How low can the lattice energy of rigid-ion Ga₂Te₃ be, over all crystal structures?

Ions are modelled as classical hard spheres with central point charges: Ga³⁺ of radius 0.6 Å and Te²⁻ of radius 2.2 Å. Two ions that don't overlap have the energy Z_i Z_j/r, with r in Å, so the unit is e²/(4πε₀ Å), about 14.4 eV. The radii only define a model, which needn't reproduce a real compound. Bound E₀, the infimum of the Ewald energy per formula unit over all periodic arrangements with the composition Ga₂Te₃, at any density and with any cell.

Bounds are rounded outwards (lower ones down, upper ones up). Gaps and the bounds on M come from the printed energy bounds.

Onsager spreads each charge over its ion's surface. By Newton's theorem no pair energy changes, and the total with the self-energies Z²/(2R) is a nonnegative field energy. So E₀ ≥ −(18/0.6 + 12/2.2)/2 ≈ −(30 + 5.4545)/2 ≥ −17.73. Shells of like sign may overlap, since that only lowers their repulsion. So the cations' shells can grow by δ if the anions' shrink by δ. The best δ solves 18/(0.6 + δ)² = 12/(2.2 − δ)², and δ = 0.94 gives E₀ ≥ −(18/1.54 + 12/1.26)/2 ≈ −(11.6883 + 9.5238)/2 ≥ −10.61.

The contact distances are Ga–Ga 1.2, Ga–Te 2.8, Te–Te 4.4, and the radius ratio is 0.27. Each structure type (or its antitype) below has its free parameters tuned within a range and is shrunk until ions touch. Only the nearest shells are listed.
type | Te around Ga | touching, to 0.5% | volume (Å³) | E, at most
corundum (c/a = 2.83) | 3 at 2.80, 3 at 3.50 | Ga–Te, Te–Te | 181 | −8.206
La₂O₃ (c/a = 1.8) | 3 at 3.12, 1 at 3.84 | Te–Te | 230 | −7.412
The first is R-3c (hexagonal axes) with a = 7.629 and c/a = 2.826, Ga at (0, 0, 0.362), Te at (0.333, 0, 1/4).
The corundum type lies 2.404 above the better smearing bound. No shells overlap in it, so all of that is field energy.

More generally, replace each pair energy by a smooth h_ij(r) that is no larger beyond contact. If the matrix of Fourier transforms ĥ_ij(k) is positive semidefinite, the sum of h over all pairs and self-pairs is a sum of squares over k, so E₀ ≥ −[2h_GaGa(0) + 3h_TeTe(0)]/2. A semidefinite program takes h_ij as a Gaussian-smoothed pair energy plus a polynomial in r² times a Gaussian, and interval arithmetic verifies it. Its dual is the relaxed optimum, a set of neighbour shells (uncertified, and counted only above 0.02 neighbours) that no crystal need have. Gaps are relative to the best lattice energy found.
method | Te touching Ga | h_GaGa(0), h_TeTe(0) | lower bound | gap | seconds (per Gaussian width)
ionic radii | – | 15.000, 1.818 | −17.73 | 116% | –
shifted radii | – | 5.844, 3.175 | −10.61 | 29% | –
degree 3 | 5.58 | 4.1706, 3.2248 | −9.008 | 9.8% | 0.2
degree 7 | 4.86 | 4.1619, 3.0345 | −8.714 | 6.2% | 0.3
degree 15 | 4.81 | 4.177, 3.012 | −8.695 | 6.0% | 0.6
degree 23 | 4.81 | 4.176, 3.012 | −8.694 | 5.9% | 1.1
So −8.694 ≤ E₀ ≤ −8.206.

nearest shells | relaxed optimum | corundum type
Ga around Ga | 10.4 at 4.93, 3.61 at 5.97 | 3 at 4.57, 1 at 4.83
Te around Ga | 4.81 at 2.80, 17.1 at 5.60 | 3 at 2.80, 3 at 3.50
Te around Te | 12.8 at 4.40, 11.3 at 6.71 | 12 at 4.40–4.41, 6 at 6.23
Without the hard cores between like charges, the bound falls to −9.48, and the optimum has Te–Te pairs at 3.32.

Write E = −6M/2.8, so that M is an effective Madelung constant at the contact distance. The corundum type has M ≥ 3.829, and no arrangement of these ions has M > 4.058. Its unlike ions are held 2.8039 apart, and referred to that distance its unrounded energy gives the usual Madelung constant 3.8348.